Ground-state phase diagram of the hard-core lattice gas on the checkerboard lattice

The infinite checkerboard lattice consists of the integer points (x, y) with x + y odd, with metric R² = x² + y². Only symmetries that also keep the grid of points with x and y both even count. Each site has an occupation n = 0 or 1, and H = Σ V nᵢnⱼ − Σ μ nᵢ, counting each pair once, with couplings labelled by symmetry class. No two particles may form a pair of class 1.

class | R² | example | pairs per site
1 | 2 | (1,0) to (0,1) | 2
2 | 4 | (−1,0) to (1,0) | 1
2′ | 4 | (0,1) to (2,1) | 1
3 | 8 | (−1,0) to (1,2) | 2

Bound the ground-state energy per site, E₀, for all real V₂, V₂′, V₃ and μ.

With spatial averages θ = ⟨n⟩ and P = ⟨nᵢnⱼ⟩, the energy per site is E = −μθ + V₂P₂ + V₂′P₂′ + 2V₃P₃. An inequality that holds in every state of a small cluster can be averaged over all the cluster's symmetry images. That makes it a linear constraint on these moments in any configuration, periodic or not. Below, a, b, c, … are the values on a cluster's sites, in order, and brackets give the classes of their pairs.

On the right triangle a (−1,0), b (1,0), c (1,2) [ab in class 2; bc in 2′; ac in 3], the integer N = a−b+c has ⟨N⟩ = θ and ⟨N²⟩ = 3θ − 2P₂ − 2P₂′ + 2P₃, so N(N−1) ≥ 0 gives L₁ = θ − P₂ − P₂′ + P₃ ≥ 0.
On the sites of L₁, (b+c−a)(b+c−a−1) ≥ 0 gives L₂ = θ − P₂ + P₂′ − P₃ ≥ 0.
On the sites of L₁, (a+b−c)(a+b−c−1) ≥ 0 gives L₃ = θ + P₂ − P₂′ − P₃ ≥ 0.
On the square a (1,0), b (0,1), c (2,1), d (1,2) [ab, ac, bd, cd excluded; ad, bc in 2′], N = a+b+c+d has ⟨N⟩ = 4θ and ⟨N²⟩ = 4θ + 4P₂′, so (N−1)(N−2) ≥ 0 gives L₄ = 1 − 4θ + 2P₂′ ≥ 0.
On the square a (0,−1), b (−1,0), c (1,0), d (0,1) [ab, ac, bd, cd excluded; ad, bc in 2], N = a+b+c+d has ⟨N⟩ = 4θ and ⟨N²⟩ = 4θ + 4P₂, so (N−1)(N−2) ≥ 0 gives L₅ = 1 − 4θ + 2P₂ ≥ 0.
On the centred square a (0,−1), b (2,−1), c (1,0), d (0,1), e (2,1) [ac, bc, cd, ce excluded; ad, be in 2; ab, de in 2′; ae, bd in 3], N = a+b+c+d+e has ⟨N⟩ = 5θ and ⟨N²⟩ = 5θ + 4P₂ + 4P₂′ + 4P₃, so (N−1)(N−2) ≥ 0 gives L₆ = 1 − 5θ + 2P₂ + 2P₂′ + 2P₃ ≥ 0.

These, with the obvious P₂ ≥ 0, P₂′ ≥ 0 and P₃ ≥ 0, enclose a polytope with 10 vertices. As E is linear, its least value at a vertex bounds E₀ from below.

vertex | k with Lₖ = 0 | θ | P₂ | P₂′ | P₃ | E
I | 1, 2, 3, 4, 5 | 1/2 | 1/2 | 1/2 | 1/2 | (V₂ + V₂′ + 2V₃ − μ)/2
II | 1, 2, 3 | 0 | 0 | 0 | 0 | 0
III | 1, 2, 4 | 1/4 | 1/4 | 0 | 0 | (V₂ − μ)/4
IV | 1, 3, 5 | 1/4 | 0 | 1/4 | 0 | (V₂′ − μ)/4
V | 2, 3, 4, 5 | 1/4 | 0 | 0 | 1/4 | (2V₃ − μ)/4
VI | 1, 4, 5, 6 | 1/3 | 1/6 | 1/6 | 0 | (V₂ + V₂′ − 2μ)/6
VII | 4, 5, 6 | 1/4 | 0 | 0 | 1/8 | (V₃ − μ)/4
VIII | 6 | 1/5 | 0 | 0 | 0 | −μ/5
IX | 4, 6 | 1/4 | 1/8 | 0 | 0 | (V₂ − 2μ)/8
X | 5, 6 | 1/4 | 0 | 1/8 | 0 | (V₂′ − 2μ)/8

Periodic structures realize these:
I: particles only where x ≡ 1 mod 2 (2-site cell).
II: the empty lattice.
III: particles only where y ≡ 0 mod 4 (4-site cell).
IV: particles only where y ≡ 1 mod 4 (4-site cell).
V: particles only at (0,1), with periods (2,2), (2,−2) (4-site √2×√2 cell).
VI: particles only where y ≡ 0 mod 3 (6-site cell).
VII: particles only where 3x + y ≡ 1 mod 8 (8-site cell).
VIII: particles only where 2x − y ≡ 0 mod 5 (10-site √5×√5 cell).
IX: particles only at (0,−1), (3,0), (0,1), (1,4), with periods (4,4), (4,−4) (16-site 2√2×2√2 cell).
X: particles only at (3,0), (−2,1), (0,1), (3,2), with periods (4,4), (4,−4) (16-site 2√2×2√2 cell).

As all 10 are realized, the bound is always exact. A realized vertex is a ground state wherever no adjacent vertex (in brackets) is lower, for example:
VIII: μ ≥ 0 (II), 5V₃ ≥ μ (VII), 5V₂ ≥ 2μ (IX), 5V₂′ ≥ 2μ (X).
IX: V₂ ≥ 0 (III), V₂ + 4V₂′ ≥ 2μ (VI), 2V₃ ≥ V₂ (VII), 2μ ≥ 5V₂ (VIII).
X: V₂′ ≥ 0 (IV), 4V₂ + V₂′ ≥ 2μ (VI), 2V₃ ≥ V₂′ (VII), 2μ ≥ 5V₂′ (VIII).

The last table starts from the box in which each moment has its own range, and admits the Lₖ by cluster size. It counts the region's vertices and those that a structure realizes. The searches whose results were kept took 0.01 s, with candidate clusters and inequalities already listed.

inequalities | vertices | realized | relative volume
none | 16 | 1 | 931
up to 3 sites | 6 | 1 | 116
up to 4 sites | 7 | 6 | 1.01
up to 5 sites | 10 | 10 | 1.00